Ising model on the 1/5-depleted square lattice, with J₁, J₁′, J₂, J₃, J₃′ and h

The infinite 1/5-depleted square lattice consists of the integer points (x, y) with x + 2y not divisible by 5, with metric R² = x² + y². Each site has a spin σ = ±1, and H = Σ J σᵢσⱼ − Σ h σᵢ, counting each pair once, with couplings labelled by symmetry class.

class | R² | example | pairs per site
1 | 1 | (1,0) to (2,0) | 1
1′ | 1 | (0,1) to (1,1) | 1/2
2 | 2 | (1,0) to (0,1), ends share no class-1 neighbours | 1
3 | 4 | (1,0) to (3,0), a site at its midpoint | 1
3′ | 4 | (−1,0) to (1,0), no site at its midpoint | 1/2

Bound the ground-state energy per site, E₀, for (J₁, J₁′, J₂, J₃, J₃′, h) = (6, 3, −2, −1, 7, 13), (5, −3, −2, 1, 1, 6), (5, 5, 2, 1, −1, 12), (3, 2, 1, −2, 1, 5), (5, 4, 1, −1, 1, 16) and (8, 2, 5, −4, −3, 11).

With spatial averages M = ⟨σ⟩ and C = ⟨σᵢσⱼ⟩, the energy per site is E = J₁C₁ + (1/2)J₁′C₁′ + J₂C₂ + J₃C₃ + (1/2)J₃′C₃′ − hM. An inequality that holds in every state of a small cluster can be averaged over all the cluster's symmetry images. That makes it a linear constraint on these moments in any configuration, periodic or not. Below, a, b, c, … are the values on a cluster's sites, in order, and brackets give the classes of their pairs. Each step adds a constraint that the last optimum violates, and minimizes E again. The steps were picked from a wider search, with the final certificate known.

For (6, 3, −2, −1, 7, 13), E = −13M + 6C₁ + (3/2)C₁′ − 2C₂ − C₃ + (7/2)C₃′. Term by term, E ≥ −27 at the moments (M, C₁, C₁′, C₂, C₃, C₃′) = (1, −1, −1, 1, 1, −1).
On the pair a (1,0), b (2,0) [in class 1], L₁ = ⟨(1−a)(1−b)⟩ = 1 − 2M + C₁ ≥ 0. It was −2 at the last optimum; now linear programming gives E ≥ −15 at (1, 1, −1, 1, 1, −1).
On (−1,0), (1,0) [in class 3′], L₂ = ⟨(1−a)(1−b)⟩ = 1 − 2M + C₃′ ≥ 0. It was −2; now E ≥ −14 at (0, −1, −1, 1, 1, −1).
On the right triangle a (−1,0), b (1,0), c (0,1) [ac, bc in class 2; ab in 3′], ⟨(a+b−c)²⟩ = 3 − 4C₂ + 2C₃′ ≥ 1, as the sum is odd, so L₃ = 1 − 2C₂ + C₃′ ≥ 0. It was −2; now E ≥ −12 at (0, −1, −1, 0, 1, −1).
On (1,0), (0,1), (1,1) [ac in 1; bc in 1′; ab in 2], (a+b+c)² ≥ 1 gives L₄ = 1 + C₁ + C₁′ + C₂ ≥ 0. It was −1; now E ≥ −32/3 at (1/3, −1/3, −1, 1/3, 1, −1/3).
On (0,1), (1,1) [in class 1′], L₅ = ⟨(1−a)(1−b)⟩ = 1 − 2M + C₁′ ≥ 0. It was −2/3; now E ≥ −53/5 at (1/5, −3/5, −3/5, 1/5, 1, −3/5).
On the rectangle a (−1,1), b (1,1), c (1,0), d (−1,0) [bc in 1; da in 1′; ab in 3; cd in 3′], one of a = b, b ≠ c, c ≠ d, d ≠ a must fail. Their failure rates obey (1 − C₃)/2 + (1 + C₁)/2 + (1 + C₃′)/2 + (1 + C₁′)/2 ≥ 1, or L₆ = 2 + C₁ + C₁′ − C₃ + C₃′ ≥ 0. It was −4/5; now E ≥ −49/5 at (1/5, −3/5, −3/5, 1/5, 1/5, −3/5).
The certificate is E + 49/5 = (24/5)L₁ + (7/5)L₂ + (11/10)L₃ + (1/5)L₄ + (3/10)L₅ + L₆, in which no term is negative. From above, a search of periodic cells suggests σ = −1 only where 4x + 3y ≡ 1, 2, 3, 12, 13, 14, 19, 21 mod 25 (20-site cell). Per cell 16 of 20, 8 of 10, 8 of 20, 8 of 20 and 8 of 10 pairs are antiparallel, which matches the optimum, so E₀ = −49/5.
Relative to the ordering energy (a uniformly random configuration’s energy minus this one’s), 49/5, the gap went 176%, 53%, 43%, 22%, 8.8%, 8.2%, 0, and dropping one constraint reopens it to 73% (L₁), 12% (L₂), 22% (L₃), 2.0% (L₄), 2.0% (L₅) or 8.2% (L₆). For general couplings the multipliers are (3J₁ − J₁′ − J₂ − J₃ − J₃′ + h)/5 on L₁, (4J₂ + 4J₃ + 4J₃′ + h − 2J₁ − J₁′)/10 on L₂, (2J₁ + J₁′ − 4J₂ + 6J₃ + J₃′ − h)/10 on L₃, (2J₁ + J₁′ + J₂ + 6J₃ + J₃′ − h)/5 on L₄, (3J₁′ + 2h − 4J₁ − 2J₂ − 2J₃ − 2J₃′)/10 on L₅ and −J₃ on L₆. Varying J₂ alone, the proof holds for −3 ≤ J₂ ≤ −1/2. Below −3 the structure is beaten by σ = −1 only where 3x + y ≡ 1, 3, 7, 9 mod 15 (12-site cell), with moments (1/3, −1/3, −1/3, 1/3, 1, −1/3). Above −1/2 it is beaten by σ = −1 only where 2x − y ≡ 1, 4, 7, 8 mod 10 (8-site cell), with moments (0, −1, 0, 0, 0, −1).

For (5, −3, −2, 1, 1, 6), E = −6M + 5C₁ − (3/2)C₁′ − 2C₂ + C₃ + (1/2)C₃′. With L₁ to L₆, E ≥ −9 at (0, −1, 1, 1, −1, 1).
On the sites of L₄, (a−b+c)² ≥ 1 gives L₇ = 1 + C₁ − C₁′ − C₂ ≥ 0. It was −2; now E ≥ −13/2 at (0, −1, 0, 0, −1, −1).
On (1,0), (2,0), (3,0) [ab in 1; bc in 1′; ac in 3], (a+b+c)² ≥ 1 gives L₈ = 1 + C₁ + C₁′ + C₃ ≥ 0. It was −1; now E ≥ −6 at (1/3, −1/3, 1/3, 1/3, −1, −1/3).
On (1,0), (3,0) [in class 3], L₉ = ⟨(1−a)(1−b)⟩ = 1 − 2M + C₃ ≥ 0. It was −2/3, but (0, −1, 1, −1, −1, −1) still reaches −6.
On the sites of L₃, (a+b+c)² ≥ 1 gives L₁₀ = 1 + 2C₂ + C₃′ ≥ 0. It was −2; now E ≥ −41/7 at (1/7, −5/7, 3/7, −1/7, −5/7, −5/7).
On the rectangle a (−1,1), b (−1,0), c (1,0), d (1,1) [cd in 1; ab in 1′; da in 3; bc in 3′], one of a = b, b ≠ c, c ≠ d, d ≠ a must fail. Their failure rates obey (1 − C₁′)/2 + (1 + C₃′)/2 + (1 + C₁)/2 + (1 + C₃)/2 ≥ 1, or L₁₁ = 2 + C₁ − C₁′ + C₃ + C₃′ ≥ 0. It was −4/7; now E ≥ −29/5 at (1/5, −3/5, 1/5, 1/5, −3/5, −3/5).
On a (1,0), b (2,0), c (0,1), d (1,1), e (2,1), add these lines, whose means follow the arrows:
  −(a + b + d + e) → −4M
  ab + ad + be + de → 4C₁
  −2ac → −2C₂
  2ce → 2C₃
  bd − ae → 0, in a further class 2′, with R² = 2
Over 2⁵ states the least sum is −4, so L₁₂ = 2 − 2M + 2C₁ − C₂ + C₃ ≥ 0. It was −2/5; now E ≥ −11/2 at (1/4, −1/2, 1/2, 0, −1/2, −1/2).
The certificate is E + 11/2 = 2L₁ + (1/4)L₂ + (5/4)L₇ + (1/4)L₁₁ + (3/4)L₁₂. Take σ = −1 only where 2x − y ≡ 1, 4, 7, 8 mod 10 (8-site cell). Per cell 8 of 8, 2 of 4, 4 of 8, 4 of 8 and 4 of 4 pairs are antiparallel, and the moments are (0, −1, 0, 0, 0, −1), so E₀ = −11/2.
Relative to the ordering energy, 11/2, the gap went 64%, 18%, 9.1%, 9.1%, 6.5%, 5.5%, 0, and dropping one constraint reopens it to 64% (L₁), 1.3% (L₂), 27% (L₇), 1.8% (L₁₁) or 5.5% (L₁₂). The simpler choice of σ = −1 only where 2x − y ≡ 2, 3 mod 5 (4-site cell) has moments (0, −1, 1, −1, −1, 1), so the certificate's nonzero term is L₂ = 2, and it lies (1/4)·2 = 1/2 above the lower bound.

For (5, 5, 2, 1, −1, 12), E = −12M + 5C₁ + (5/2)C₁′ + 2C₂ + C₃ − (1/2)C₃′. With L₁ to L₁₂, E ≥ −17/2 at (1/2, 0, 0, −1, 0, 1).
On (1,0), (0,1) [in class 2], L₁₃ = ⟨(1−a)(1−b)⟩ = 1 − 2M + C₂ ≥ 0. It was −1; now E ≥ −8 at (1/3, −1/3, −1/3, −1/3, −1/3, 1).
On a (0,−1), b (−1,0), c (1,0), d (−1,1), e (0,1), f (1,1) [cf, de in 1; bd, ef in 1′; ab, ac, be, ce in 2; df in 3; ae, bc in 3′; ad, bf in a further class 4, with R² = 5; af, cd in a further class 4′, with R² = 5], ⟨(b+c+d+2e+f−a−2)²⟩ = 13 − 20M + 6C₁ + 6C₁′ + 4C₂ + 2C₃ − 2C₃′ ≥ 1, so L₁₄ = 6 − 10M + 3C₁ + 3C₁′ + 2C₂ + C₃ − C₃′ ≥ 0. It was −4/3; now E ≥ −22/3 at (1/3, −1/3, −1/3, −1/3, −1/3, −1/3).
On the square a (0,−1), b (−1,0), c (1,0), d (0,1) [ab, ac, bd, cd in 2; ad, bc in 3′], ⟨(a+b+c+d−1)²⟩ = 5 − 8M + 8C₂ + 4C₃′ ≥ 1, so L₁₅ = 1 − 2M + 2C₂ + C₃′ ≥ 0. It was −2/3; now E ≥ −29/4 at (1/4, −1/2, 0, −1/2, −1/2, 1/2).
On a (−1,0), b (1,0), c (−1,1), d (0,1), e (1,1), add:
  −(a + c + d + e) → −4M
  be + cd → 2C₁
  ac + de → 2C₁′
  ad → C₂
  ce → C₃
  −ab → −C₃′
Over 2⁵ states the least sum is −3, so L₁₆ = 3 − 4M + 2C₁ + 2C₁′ + C₂ + C₃ − C₃′ ≥ 0. It was −1/2; now E ≥ −7 at (2/5, −1/5, −1/5, −1/5, −1/5, 1/5).
The certificate is E + 7 = 3L₁ + (1/2)L₅ + (1/2)L₁₅ + L₁₆. Take σ = −1 only where 2x − y ≡ 1, 4, 8, 12 mod 15 (12-site cell). Per cell 8 of 12, 4 of 6, 8 of 12, 4 of 12 and 2 of 6 pairs are antiparallel, and the moments are (1/3, −1/3, −1/3, −1/3, 1/3, 1/3), so E₀ = −7.
Relative to the ordering energy, 7, the gap went 21%, 14%, 4.8%, 3.6%, 0, and dropping one constraint reopens it to 27% (L₁), 2.4% (L₅), 4.8% (L₁₅) or 3.6% (L₁₆). The simpler choice of σ = −1 only where 2x − y ≡ 1, 4, 7 mod 10 (8-site cell) has moments (1/4, −1/2, −1/2, 0, 0, −1/2), so the certificate's nonzero term is L₁₆ = 1/2, and it lies 1/2 above the lower bound.

For (3, 2, 1, −2, 1, 5), E = −5M + 3C₁ + C₁′ + C₂ − 2C₃ + (1/2)C₃′. With L₁ to L₁₆, E ≥ −75/14 at (2/7, −3/7, −3/7, −1/7, 1, −1/7).
On the sites of L₁₂, add:
  −(a + b + d + e) → −4M
  ab + ad + be + de → 4C₁
  2ac → 2C₂
  −2ce → −2C₃
  bd − ae → 0, in class 2′
Over 2⁵ states the least sum is −4, so L₁₇ = 2 − 2M + 2C₁ + C₂ − C₃ ≥ 0. It was −4/7; now E ≥ −29/6 at (1/3, −1/3, −1/3, 1/3, 1, −1/3).
The certificate is E + 29/6 = (2/3)L₁ + (1/6)L₂ + (2/3)L₅ + (1/3)L₆ + L₁₇ + (2/3)(1 − C₃). Take σ = −1 only where 3x + y ≡ 1, 3, 7, 9 mod 15 (12-site cell). Per cell 8 of 12, 4 of 6, 4 of 12, 0 of 12 and 4 of 6 pairs are antiparallel, which matches the optimum, so E₀ = −29/6.
Relative to the ordering energy, 29/6, the gap went 11%, 0, and dropping one constraint reopens it to 1.4% (L₂), 10% (L₅), 2.0% (L₆) or 11% (L₁₇). Dropping just L₁ costs nothing. As M = 1/3 − (1/6)L₁ − (1/6)L₂ − (1/6)L₅ + (1/6)L₆ − (1/6)(1 − C₃), any configuration within ε of E₀ has 1/3 − ε ≤ M ≤ 1/3 + (1/2)ε.

For (5, 4, 1, −1, 1, 16), E = −16M + 5C₁ + 2C₁′ + C₂ − C₃ + (1/2)C₃′. With L₁ to L₁₇, E ≥ −9 at (1/2, 0, 0, 0, 1, 0).
On a (0,−1), b (−1,0), c (1,0), d (−1,1), e (0,1), f (1,1), add:
  −(d + f) − 2(a + b + c + e) → −10M
  2cf + de → 3C₁
  bd → C₁′
  ab + ac + be + ce → 4C₂
  −2df → −2C₃
  ae + bc → 2C₃′
  af − cd → 0, in class 4′
Over 2⁶ states the least sum is −6, so L₁₈ = 6 − 10M + 3C₁ + C₁′ + 4C₂ − 2C₃ + 2C₃′ ≥ 0. It was −1; now E ≥ −89/10 at (3/5, 1/5, 1/5, 1/5, 1, 1/5).
The certificate is E + 89/10 = (47/10)L₁ + (3/10)L₂ + (19/10)L₅ + (3/5)L₁₃ + (1/10)L₁₈ + (4/5)(1 − C₃). Take σ = −1 only where 4x + 3y ≡ 1, 7, 18, 24 mod 25 (20-site cell). Per cell 8 of 20, 4 of 10, 8 of 20, 0 of 20 and 4 of 10 pairs are antiparallel, which matches the optimum, so E₀ = −89/10.
Relative to the ordering energy, 89/10, the gap went 1.1%, 0, and dropping one constraint reopens it to 29% (L₁), 1.9% (L₂), 25% (L₅), 6.7% (L₁₃) or 1.1% (L₁₈). For general couplings the multipliers are (4J₁ − 3J₁′ − 6J₂ − 3J₃′ + 3h)/10 on L₁, (3J₃′ + 2h − 4J₁ − 2J₁′ − 4J₂)/10 on L₂, (4J₁′ + h − 2J₁ − 2J₂ − J₃′)/10 on L₅, (J₂ + 2h − 4J₁ − 2J₁′ − 2J₃′)/5 on L₁₃, (2J₁ + J₁′ + 2J₂ + J₃′ − h)/10 on L₁₈ and (h − 2J₁ − J₁′ − 2J₂ − 5J₃ − J₃′)/5 on (1 − C₃). Varying h alone, the proof holds for 29/2 ≤ h ≤ 17. Below 29/2 the structure is beaten by σ = −1 only where 3x + y ≡ 1, 3, 7, 9 mod 15 (12-site cell), with moments (1/3, −1/3, −1/3, 1/3, 1, −1/3). Above 17 it is beaten by σ = +1 everywhere, with moments (1, 1, 1, 1, 1, 1).

For (8, 2, 5, −4, −3, 11), E = −11M + 8C₁ + C₁′ + 5C₂ − 4C₃ − (3/2)C₃′. With L₁ to L₁₈, E ≥ −45/4 at (1/4, 0, −1/2, −1/2, 1, 1).
On the sites of L₁₂, add:
  −(a + b + c + d) → −4M
  ab + ad + be → 3C₁
  cd → C₁′
  2ac → 2C₂
  −2ce → −2C₃
  bd − ae → 0, in class 2′
Over 2⁵ states the least sum is −4, so L₁₉ = 4 − 4M + 3C₁ + C₁′ + 2C₂ − 2C₃ ≥ 0. It was −1/2; now E ≥ −111/10 at (2/5, −1/5, −1/5, −1/5, 3/5, 1).
On a (1,0), b (2,0), c (0,1), d (1,1), e (0,2), f (2,2), add:
  −(a + c + d + f) → −4M
  ab + ad + ce → 3C₁
  cd → C₁′
  ac + df → 2C₂
  −bf → −C₃
  −ef → −C₃′
Over 2⁶ states the least sum is −4, so L₂₀ = 4 − 4M + 3C₁ + C₁′ + 2C₂ − C₃ − C₃′ ≥ 0. It was −2/5; now E ≥ −11 at (1/2, 0, 0, 0, 1, 1).
The certificate is E + 11 = (1/2)L₅ + (3/4)L₁₃ + (13/4)L₁₇ + (1/4)L₁₉ + (1/4)L₂₀ + (5/4)(1 − C₃′). Take σ = −1 only at (0,−1), (0,1), (2,1), (0,3), with periods (4,−2), (2,4) (16-site cell). Per cell 8 of 16, 4 of 8, 8 of 16, 0 of 16 and 0 of 8 pairs are antiparallel, which matches the optimum, so E₀ = −11.
Relative to the ordering energy, 11, the gap went 2.3%, 0.91%, 0, and dropping one constraint reopens it to 2.7% (L₁₃), 14% (L₁₇) or 0.91% (L₂₀). Dropping just L₅ or L₁₉ costs nothing. As C₁ = −(1/2)L₁₃ + (1/2)L₁₇ − (1/2)L₁₉ + (1/2)L₂₀ − (1/2)(1 − C₃′), any configuration within ε of E₀ has −2ε ≤ C₁ ≤ 2ε.

The searches whose results were kept took 0.8 s.